A bulk donor with Weyl spin–orbit coupling, in a Zeeman field

In effective atomic units, H = ½p² + 0.4σ·p − ½σ_z − 1/r, with Pauli matrices σ. Enclose E, the lowest level with J_z = L_z + σ_z/2 = 3/2, in the 3D continuum.

Bounds are rounded outwards (lower ones down, upper ones up), and each ε up to which W ≥ 0 is proved is rounded down. Gaps and percentages come from the printed numbers.

Without the attraction, H₀ has the lowest band ½p² − √((0.4p_x)² + (0.4p_y)² + (0.4p_z − 0.5)²). At its minimum the spin lies along the field, and the energy is E₀ = −0.4²/2 − 0.5 = −0.58.

Absorbing the coupling into a matrix gauge field costs at most (0.16 + 0.16 + 0.16)/2, so the diamagnetic inequality gives E ≥ −0.5 − 0.24 − 0.5 = −1.24. Giving 0.275p² to the attraction puts its lowest level in this sector, n = 2, at −0.125/0.55. Then the band of H₀ − 0.275p² starts at −0.4²/0.9 − 0.5 = −61/90. Together, E ≥ −0.9051. From above, the trial function r e^(−λr) with nℓ, m, spin = 2p, 1, ↑ has ⟨H⟩ = 0.5λ² − 0.5λ − 0.5, and λ = 0.5 gives E ≤ −0.625.

To prove E ≥ ε, show that H − ε has no negative eigenvalue. For a share t of the kinetic energy, write H − ε = [t(p² + λ²)/2 − 1/r] + W. The bracket is diagonal in the Sturmians, which are Coulomb functions with the common exponent λ and ⟨1/r⟩ = 1, here times i^ℓ. Its entries are tλn − 1, with n = radial nodes + ℓ + 1, so only the first few are negative. If W ≥ 0, then W ≥ WP(PWP)⁻¹PW for any projector P (Aronszajn), and with P on a few Sturmians that leaves a finite matrix. For one function φ, with w = ⟨s, Wφ⟩ on each Sturmian s, the determinant changes sign, so that one negative eigenvalue is lifted, if ⟨φ, Wφ⟩ + Σw²/(tλn − 1) < 0. Sturmians left out of a table have w = 0.

Take t = 0.52, λ = 0.8 and ε = −0.85. Then the band of H₀ − 0.26p² starts at −0.4²/0.96 − 0.5 = −2/3. That is at least ε + tλ²/2 = −0.6836, so W ≥ 0. For the single Sturmian φ with nℓ, m, spin = 2p, 1, ↑,
  Wφ = [0.768/r + 0.53 + 0.4σ·p − ½σ_z]φ.
The table has each operator's element between s and φ at λ = 1. By scaling, w is their sum with the weights 0.53/0.8 = 0.6625, 0.4 and −0.5/0.8 = −0.625, plus 0.768 for s = φ.
s (nℓ, m, spin) | overlap | σ·p | σ_z | w | tλn − 1 | w²/(tλn − 1)
2p, 1, ↑ | 2 | 0 | 2 | 0.8430 | −0.168 | −4.230
3p, 1, ↑ | −1 | 0 | −1 | −0.03750 | 0.248 | 0.0057
3d, 2, ↓ | 0 | −2 | 0 | −0.8000 | 0.248 | 2.581
3d, 1, ↑ | 0 | 1 | 0 | 0.4000 | 0.248 | 0.6452
The last column and ⟨φ, Wφ⟩ = 0.8430 add up to −0.16 < 0. That lifts the bracket's only negative entry, so E ≥ −0.85.

A mixture φ = Σ c·s does better, at t = 0.57, λ = 0.6 and ε = −0.796. Then the band of H₀ − 0.285p² starts at −0.4²/0.86 − 0.5 = −59/86. That covers ε + tλ²/2 = −0.6934. With ⟨X⟩ for ⟨s, Xφ⟩ at λ = 0.6,
  w = ⟨s, Wφ⟩ = 0.258·n·c + 0.616⟨1⟩ + 0.4⟨σ·p⟩ − 0.5⟨σ_z⟩.
s (nℓ, m, spin) | c | ⟨1⟩ | ⟨σ·p⟩ | ⟨σ_z⟩ | w | tλn − 1 | w²/(tλn − 1)
2p, 1, ↑ | 8 | 25.00 | −4.000 | 25.00 | 5.428 | −0.316 | −93.24
3p, 1, ↑ | 1 | −8.333 | 0 | −8.333 | −0.1926 | 0.026 | 1.427
3d, 2, ↓ | 1 | 5.000 | −16.00 | −5.000 | −0.04600 | 0.026 | 0.081
3d, 1, ↑ | −2 | −10.00 | 8.000 | −10.00 | 0.4920 | 0.026 | 9.310
4p, 1, ↑ | 0 | −2.635 | 1.265 | −2.635 | 0.2003 | 0.368 | 0.11
4d, 2, ↓ | 0 | −2.041 | −2.449 | 2.041 | −3.257 | 0.368 | 28.83
4d, 1, ↑ | 0 | 4.082 | 1.225 | 4.082 | 0.9635 | 0.368 | 2.523
4f, 2, ↓ | 0 | 0 | 3.674 | 0 | 1.470 | 0.368 | 5.872
4f, 1, ↑ | 0 | 0 | −2.324 | 0 | −0.9296 | 0.368 | 2.348
Here Σ cw = 42.20 and the last column sums to −42.74. Their total is negative, so E ≥ −0.796.

Now P takes all Sturmians with n ≤ N. The upper bound is Rayleigh–Ritz's in the same shells, with its own λ, and both are checked in interval arithmetic.
N | functions | λ | t | lower | upper | gap/binding | seconds, given λ
2 | 1 | 0.8 | 0.52 | −0.85 | −0.62 | 1.5 | 0.009
3 | 4 | 0.85 | 0.39 | −0.773 | −0.708 | 0.43 | 0.009
4 | 9 | 0.85 | 0.33 | −0.7409 | −0.7259 | 0.099 | 0.009
6 | 25 | 0.85 | 0.316 | −0.73139 | −0.73099 | 0.0026 | 0.01
8 | 49 | 0.85 | 0.316 | −0.7311648 | −0.7311566 | 5.4e-5 | 0.02
11 | 100 | 0.85 | 0.31 | −0.731160456 | −0.731160433 | 1.5e-7 | 0.02
The binding energy obeys 0.151160433 ≤ E₀ − E ≤ 0.151160456, and relative gaps use its lower end. The earlier lower bounds fall short of the best upper one by 337% (diamagnetic inequality), 115% (shared kinetic energy), 79% (one-function projection) and 43% (mixture).

Perturbation theory from −1/8 adds −0.5 at first order, and −0.4 (ℓ = 2) at second order. Its total, −1.025, is below the best lower bound by 194% of the binding energy.

Keeping only the lowest angular momenta, at N = 8 and the same λ, with t searched afresh:
max ℓ | its weight in ψ at N = 11 (uncertified) | lower | upper
1 | 0.5630 | −0.84 | −0.62
2 | 0.3359 | −0.770 | −0.711
3 | 0.0844 | −0.7394 | −0.7278
4 | 0.0144 | −0.7322 | −0.73066
5 | 0.0020 | −0.73128 | −0.731095

At N = 8 and λ = 0.85, a small t leaves more Sturmians with tλn < 1, and a large t makes W ≥ 0 fail sooner:
t | 1/(tλ) | W ≥ 0 is proved up to ε = | lower
0.03 | 39.2 | −0.5934 | none found
0.08 | 14.7 | −0.6159 | none found
0.2 | 5.88 | −0.6723 | −0.731188
0.316 | 3.72 | −0.73112 | −0.7311648
0.63 | 1.87 | −0.9439 | −0.944

The best Ritz function's moments (uncertified), with the first trial's in brackets, are ⟨1/r⟩ ≈ 0.295 (0.250), ⟨r⟩ ≈ 4.20 (5.00), ⟨σ·p⟩ ≈ −0.523 (0) and ⟨σ_z⟩ ≈ 0.958 (1.00).

Other levels, bounded the same way:
sector | level | lower | upper | level − E ≥ | ≤
J_z = 1/2 | 1 | −1.13315 | −1.13314 | −0.40199 | −0.40197
J_z = −1/2 | 1 | −0.75069 | −0.75068 | −0.01953 | −0.01951
J_z = −3/2 | 1 | −0.65128 | −0.65127 | 0.07988 | 0.07990

Varying the Zeeman field:
Zeeman field | E₀ | binding at least | at most
0 | −0.08 | 0.23820 | 0.23823
0.25 | −0.33 | 0.16849 | 0.16850
0.5 | −0.58 | 0.15116 | 0.15117
1 | −1.08 | 0.13944 | 0.13945
2 | −2.08 | 0.13259 | 0.13260